Freezing one spin at a time: a lower bound for fluorenone in the Hubbard model

The molecule is C₁₃H₈O, with the SMILES O=C1c2ccccc2-c2ccccc21. Its 14 heavy atoms, numbered in that order, have one π orbital each, and the 16 bonds are 1–2–…–14, 2–14, 3–8 and 9–14. The Hamiltonian is H = −t Σ hᵢⱼ + Σ εᵢnᵢ + U Σ nᵢ↑nᵢ↓, where hᵢⱼ = Σσ (c†ᵢσ cⱼσ + h.c.) hops along a bond. Here t = 1 and U = 2, so energies are in units of t. The site energy εᵢ is −1 on oxygen 1, and 0 elsewhere.

We bound E₀, the lowest energy of this finite lattice model with 14 π electrons, from below using only 14×14 matrices.

Bounds are rounded outwards (lower ones down, upper ones up), unless marked “about”. Gaps and percentages come from the printed numbers.

The Hückel levels are −2.550, −1.891, −1.758, −1.314, −1 (twice), −0.705, 0.127, 0.824, 1, 1.317, 1.484, 2.187 and 2.278, so 14 free electrons close a shell below a gap of 0.832. Minimizing the one-body part and the interaction separately gives about −20.44. From above, the best determinant found gives −13.331 and a matrix-product state of bond dimension 200 gives E₀ ≤ −14.242, a correlation energy of 0.911.

Every multiplet has a state with seven electrons of each spin. Write H = H↑ + H↓, where H↑ has the up spins' one-body terms and half of the interaction. The down electrons don't move in H↑ (a Falicov–Kimball model), so its minimum is found by freezing them on seven atoms, raising those by 1, and filling the lowest seven levels. H↓ has the same minimum. There are 3,432 patterns, in 1,736 symmetry classes, and all were bounded in interval arithmetic in 0.2 s. These are the lowest eight and the highest two. A bond is cut if just one of its ends holds a frozen electron.

frozen on | equivalent patterns | bonds cut | moving electrons there | energy ≥
{2, 4, 6, 8, 9, 11, 13} | 1 | 15 | 2.06 | −7.6091
{2, 3, 5, 7, 9, 11, 13} | 2 | 15 | 2.05 | −7.5770
{2, 4, 6, 7, 9, 11, 13} | 2 | 14 | 2.15 | −7.5507
{2, 4, 5, 7, 9, 11, 13} | 2 | 14 | 2.15 | −7.5431
{2, 4, 6, 8, 9, 10, 13} | 2 | 13 | 2.25 | −7.4947
{2, 4, 5, 8, 9, 11, 13} | 2 | 13 | 2.25 | −7.4893
{2, 4, 6, 8, 9, 11, 12} | 2 | 13 | 2.24 | −7.4813
{2, 3, 4, 7, 9, 11, 13} | 2 | 13 | 2.26 | −7.4785
{1, 3, 5, 6, 7, 8, 14} | 2 | 8 | 3.06 | −6.7997
{1, 3, 4, 5, 6, 7, 8} | 2 | 3 | 3.37 | −6.6731

With {2, 4, 6, 8, 9, 11, 13} frozen, the filled levels are −2.074, −1.473, −1.414, −0.835, −0.732, −0.618 and −0.463, and the next is 0.835. No pattern cuts more than its 15 bonds. Before rounding, the filled levels add up to the table's first energy, so E₀ ≥ 2×(−7.6091) = −15.2182. That closes 84% of the distance from −20.44 to the upper bound and leaves 107% of the correlation energy.

Nothing yet makes the frozen and the moving electrons share one density, as the two spins do at Sᶻ = 0 in any multiplet. Adding Σ wᵢ(nᵢ↑ − nᵢ↓) to H↑ and subtracting it from H↓ leaves H unchanged, and keeps the halves mirror images. A moving electron now pays wᵢ and a frozen one −wᵢ. The table gives mean densities per spin and atom for the pattern above, each rounded on its own, and tuned values of w, with w₁ = 0.

equivalent atoms | frozen | moving | trial state | w
1 | 0 | 0.89 | 0.61 | 0
2 | 1 | 0.25 | 0.43 | −0.27
3, 14 | 0 | 0.68 | 0.51 | −0.3
4, 13 | 1 | 0.29 | 0.49 | −0.34
5, 12 | 0 | 0.68 | 0.50 | −0.34
6, 11 | 1 | 0.30 | 0.49 | −0.34
7, 10 | 0 | 0.66 | 0.49 | −0.35
8, 9 | 1 | 0.32 | 0.50 | −0.33

lowest patterns now | bonds cut | filled levels' sum ≥ | Σw over the pattern | energy ≥
{2, 3, 5, 7, 9, 11, 13} | 15 | −9.6096 | −2.27 | −7.3396
{1, 2, 3, 5, 7, 11, 13} | 11 | −9.2796 | −1.94 | −7.3396
{1, 2, 3, 5, 9, 11, 13} | 12 | −9.2593 | −1.92 | −7.3393
{1, 3, 5, 7, 9, 11, 13} | 15 | −9.3384 | −2 | −7.3384
{1, 2, 3, 5, 7, 9, 13} | 12 | −9.2681 | −1.93 | −7.3381
{1, 2, 3, 5, 7, 9, 11} | 12 | −9.2675 | −1.93 | −7.3375

So E₀ ≥ 2×(−7.3396) = −14.6792, and the gap shrinks by 55%, to 48% of the correlation energy. For other U and electron numbers N the same steps give:

U | N | a lowest pattern at w = 0 | bonds cut | E₀ ≥ | with tuned w | E₀ ≤ (determinant)
−4 | 14 | {1, 3, 5, 7, 10, 12, 14} | 15 | −39.917 | −39.621 | −36.955
0.5 | 14 | {2, 4, 6, 8, 9, 11, 13} | 15 | −18.909 | −18.746 | −18.647
4 | 14 | {2, 4, 6, 8, 9, 11, 13} | 15 | −11.917 | −11.168 | −8.107
8 | 14 | {2, 4, 6, 8, 9, 11, 13} | 15 | −8.355 | −7.459 | −4.696
16 | 14 | {2, 4, 6, 8, 9, 11, 13} | 15 | −5.553 | −4.586 | −2.868
2 | 12 | {2, 4, 5, 7, 8, 10} | 10 | −15.581 | −15.122 | −13.798
2 | 16 | {3, 5, 7, 8, 9, 10, 12, 14} | 10 | −12.522 | −11.849 | −10.758